Diffusion coefficient of an exclusion process with longer or concerted jumps

Each site of an infinite chain is empty (0) or holds a particle (1). Strings of adjacent sites change at these rates:
0100 ⇌ 0010: 1 both ways
1101 ⇌ 1011: 1 both ways
1000 ⇌ 0001: 1/2 both ways
1110 ⇌ 0111: 1 both ways
In equilibrium the sites are independent, and 0, 1 have probabilities 3/4, 1/4. Particles are conserved, so there is no gap: if nothing else is conserved, hydrodynamics predicts that a wave of small wave number k relaxes at the rate Dk². Bound the Green–Kubo coefficient D.

Bounds are rounded outwards (lower ones down, upper ones up). Percentages come from the printed bounds, and the one after “at least” is rounded down.

The density is 1/4, and the particle number's variance per site is χ = 3/16. By the Varadhan–Spohn formula, Dχ is the infimum of ΣPc(d + δG)². The sum is over the forward moves, of probability P, rate c and particle displacement d, and δG is the change in any weighted count G of local patterns. G = 0 gives Dχ ≤ (27/256) + (3/256) + (27/256)(1/2)(9) + (3/256)(9) = 357/512, so D ≤ 119/32.

Upper bounds. Let N count a pattern, with * for any site. Scaling one count optimally removes b²/A, where b = ΣPc·d·δG and A = ΣPc·δG². For G = N(1*11) − N(11*1), the flux Pc, in units of 1/2097152, splits by (d, δG) as (1, 0): 199104, (1, 1): 38016, (1, 2): 8640, (3, −2): 729, (3, −1): 14364, (3, 0): 104982, (3, 1): 14364, (3, 2): 729. The distinct gains from a pattern of up to 4 sites that contains no 0, alone or less its mirror image:
G | b | A | D ≤
N(1*11) | 27/2048 | 0.02623 | 3.684
N(1*11) − N(11*1) | 27/1024 | 837/16384 | 3.647

Lower bounds. Take other reversible rates a, of either sign, on the same moves, such that forward minus backward rates in a window equal h(window less its last site) − h(window less its first). Then ΣPa·δG = 0 for every G, and Cauchy–Schwarz gives Dχ ≥ (ΣPad)²/Σ(Pa²/c).
With each rule padded to 4 sites, take a = 1 for 0100→0010, −1 for 1101→1011, 2 for 1000→0001, 4 for 1110→0111. Then h = 2[**1] + 3[*1*] − 3[*11] + 2[1**] − [1*1] − 3[11*] + 6[111], where brackets test a pattern. So Dχ ≥ (111/128)²/(147/128), and D ≥ 3.492.
With each rule padded to 6 sites, take a = 5 for 001000→000100, 4 for 001001→000101, 4 for 101000→100100, 3 for 101001→100101, −3 for 011010→010110, 1 for 011011→010111, 1 for 111010→110110, 5 for 111011→110111, 7 for 010000→000010, 8 for 010001→000011, 8 for 110000→100010, 9 for 110001→100011, 17 for 011100→001110, 13 for 011101→001111, 13 for 111100→101110, 9 for 111101→101111. Then h = 7[***1*] + [***11] + 12[**1**] − [**1*1] − 11[**11*] + 7[*1***] + [*1**1] − 3[*1*1*] − 2[*1*11] − 11[*11**] + 24[*111*] − 3[*1111] − [1***1] + [1**1*] − [1*1**] + 2[1*1*1] + 3[1*111] + [11***] − 2[11*1*] − 3[11*11] + 3[111*1] − 3[1111*]. So Dχ ≥ (861/256)²/(16.91), and D ≥ 3.567.

Optimizing over all patterns, or all such rates, within a window:
sites | independent choices of a | D ≥ | D ≤ | seconds
2 | – | – | 3.719 | <0.01
3 | – | – | 3.719 | <0.01
4 | 3 | 3.493 | 3.647 | 0.01
5 | – | – | 3.642 | 0.02
6 | 5 | 3.568 | 3.633 | 0.08
7 | – | – | 3.629 | 0.4
8 | 11 | 3.583 | 3.627 | 2
10 | 31 | 3.603 | – | 1

So 3.603 ≤ D ≤ 3.627, a width of 0.66% of the upper bound. The uncorrelated estimate G = 0 is too high by at least 2.5%. With the same rates at other densities (a on 8 sites, G on 7):
density | bound from G = 0 | D ≥ | D ≤
1/28 | 5.127 | 5.122 | 5.125
1/10 | 4.555 | 4.523 | 4.536
1/2 | 3.875 | 3.626 | 3.718
3/4 | 5.969 | 5.840 | 5.891